Bounds on the magnetization curve of the spin-1/2 Heisenberg antiferromagnet on the line graph of the dice lattice, J = (1, 1/2, 1/2, 3/4)

Spins 1/2 sit on the infinite line graph of the dice lattice (a site on each of its bonds, with two sites joined if those bonds meet). Its 2D cell has six sites (A1 to A6), and A4(−1,1) is A4 shifted by (−1,1) cells. Each cell's 21 bonds form four symmetry classes:
class 1, J₁ = 1: A1–A4(−1,1), A1–A5(0,1), A2–A3(−1,1), A2–A6(−1,0), A3–A6(0,−1), A4–A5(1,0) (making triangles)
class 2, J₂ = 1/2: A1–A2, A1–A6, A2–A5, A3–A4, A3–A5, A4–A6 (making hexagons)
class 3, J₃ = 1/2: A1–A4, A1–A5, A2–A3, A2–A6, A3–A6, A4–A5 (making triangles)
class 4, J₄ = 3/4: A1–A3, A2–A4, A5–A6 (making dimers)
H = Σ J Sᵢ·Sⱼ − h Σ Sᶻᵢ counts each bond once, with ħ = 1. Bound the ground-state energy per site e at every h ≥ 0, and the field h* at which all spins become polarized.

Decimal bounds and ranges are rounded outwards (lower ends down, upper ends up). Gaps and the trial energy's size come from the rounded bounds.

Let c₁, c₂, c₃, c₄ be the mean of ⟨S·S⟩ over each class, and m that of ⟨Sᶻ⟩. Then e = c₁ + (1/2)c₂ + (1/2)c₃ + (3/8)c₄ − hm. A piece with total spin T has Tᶻ ≤ T, so any rising line under its levels, plotted against T, is an operator inequality in Tᶻ. Averaged over the piece's symmetry copies, it holds for these means in any state. S₁, S₂, … are a piece's spins as listed, and a sum of spins shares its letter with its quantum number.

The bond A1–A4(−1,1) has levels −3/4, 1/4 at T = 0, 1, so c₁ ≥ max[−3/4, 2m − 3/4].
The bond A1–A2 likewise gives c₂ ≥ max[−3/4, 2m − 3/4].
The bond A1–A4 likewise gives c₃ ≥ max[−3/4, 2m − 3/4].
The bond A1–A3 likewise gives c₄ ≥ max[−3/4, 2m − 3/4].
(a) On the 5-site simplex {A1, A3, A4, A5, A6}, T = S₁+…+S₅ gives (the sum of all pairs' products among S₁, S₂, S₃, S₄, S₅) = (1/2)T(T+1) − 15/8. Its lowest level for each T is −3/2, 0, 5/2 at T = 1/2, 3/2, 5/2, and Tᶻ averages to 5m. So
  4c₂ + 4c₃ + 2c₄ ≥ max[−3/2, (15/2)m − 9/4, (25/2)m − 15/4].
(b) On the triangle {A1, A5(0,1), A4(−1,1)}, T = S₁+S₂+S₃ gives S₁·S₂ + S₁·S₃ + S₂·S₃ = (1/2)T(T+1) − 9/8. Its lowest level for each T is −3/4, 3/4 at T = 1/2, 3/2, and Tᶻ averages to 3m. So
  3c₁ ≥ max[−3/4, (9/2)m − 3/2].

Minimizing e under these, with c₁ ≤ 1/4, c₂ ≤ 1/4, c₃ ≤ 1/4, c₄ ≤ 1/4 and |m| ≤ 1/2, gives a broken line:
h | optimal c₁, c₂, c₃, c₄ | optimal m | e ≥
0 to 1/4 | −1/4, 1/4, −1/4, −3/4 | 0 | −17/32
1/4 to 19/16 | −1/4, 1/4, −7/20, −11/20 | 1/10 | −81/160 − (1/10)h
19/16 to 43/16 | −1/4, 1/4, −7/24, −5/12 | 1/6 | −41/96 − (1/6)h
43/16 to 53/16 | −1/20, 9/40, −3/20, −3/20 | 3/10 | −11/160 − (3/10)h
above 53/16 | 1/4, 1/4, 1/4, 1/4 | 1/2 | 19/32 − (1/2)h
As e is concave in h, and its slope is at least −1/2, only the corners need proof, each by a positive combination of the inequalities:
  h = 0: e = (1/8)c₄ + (1/4)(2c₂ + 2c₃ + c₄) + c₁ ≥ −3/32 − 3/16 − 1/4 = −17/32
  h = 1/4: e = (1/8)(c₄ − 2m) + (1/4)(2c₂ + 2c₃ + c₄) + c₁ ≥ −3/32 − 3/16 − 1/4 = −17/32
  h = 19/16: e = (1/8)(c₄ − 2m) + (1/16)(8c₂ + 8c₃ + 4c₄ − 15m) + c₁ ≥ −3/32 − 9/32 − 1/4 = −5/8
  h = 43/16: e = (1/8)(c₄ − 2m) + (1/16)(8c₂ + 8c₃ + 4c₄ − 15m) + (1/2)(2c₁ − 3m) ≥ −3/32 − 9/32 − 1/2 = −7/8
  h = 53/16: e = (1/8)(c₄ − 2m) + (1/16)(8c₂ + 8c₃ + 4c₄ − 25m) + (1/2)(2c₁ − 3m) ≥ −3/32 − 15/32 − 1/2 = −17/16

Trial states give upper bounds. In the cone state the spins have azimuth 0° at A1, 60° at A2, 180° at A3, 240° at A4, 120° at A5, 300° at A6 in every cell, and one polar angle θ. So e ≤ −(7/32) sin²θ + (19/32) cos²θ − (1/2)h cos θ, which is least at cos θ = (4/13)h, up to 1.
State 1 has each class-4 bond at its lowest level with T = Tᶻ = 0: c₁ = 0, c₂ = 0, c₃ = 0, c₄ = −3/4 and m = 0, so e ≤ −9/32.
State 2 has each class-1 triangle at its lowest level with T = Tᶻ = 1/2, shared equally by its sites: c₁ = −1/4, c₂ = 1/36, c₃ = 1/36, c₄ = 1/36 and m = 1/6, so e ≤ −61/288 − (1/6)h.
State 3 has all spins up: c₁ = 1/4, c₂ = 1/4, c₃ = 1/4, c₄ = 1/4 and m = 1/2, so e ≤ 19/32 − (1/2)h.

The pieces are added one at a time below. Gaps are relative to 0.281, the size of the trial energy at h = 0. The last column is what the inequalities allow once e is at most the trial energy, before that is rounded.
h | e ≥ from bonds | with (a) | with (b) | e ≤ | gap | m over its saturated value
0 | −1.782 | −1.032 | −0.532 | −0.281 (state 1) | 89% | ≤ 0.45
0.5 | −1.782 | −1.032 | −0.557 | −0.295 (state 2) | 93% | ≤ 0.54
1 | −1.782 | −1.032 | −0.607 | −0.378 (state 2) | 81% | ≤ 0.59
1.5 | −1.782 | −1.032 | −0.678 | −0.461 (state 2) | 77% | ≤ 0.67
2 | −1.782 | −1.032 | −0.761 | −0.545 (state 2) | 77% | 0.01 to 0.79
2.5 | −1.782 | −1.057 | −0.844 | −0.699 (cone) | 52% | 0.14 to 0.90
3 | −1.782 | −1.107 | −0.969 | −0.911 (cone) | 21% | 0.31 to 0.97

Above h = 53/16 the lower bound equals the polarized state's energy, so h* ≤ 53/16. The cone is lower than that state up to h = 13/4. So 3.250 ≤ h* ≤ 3.313.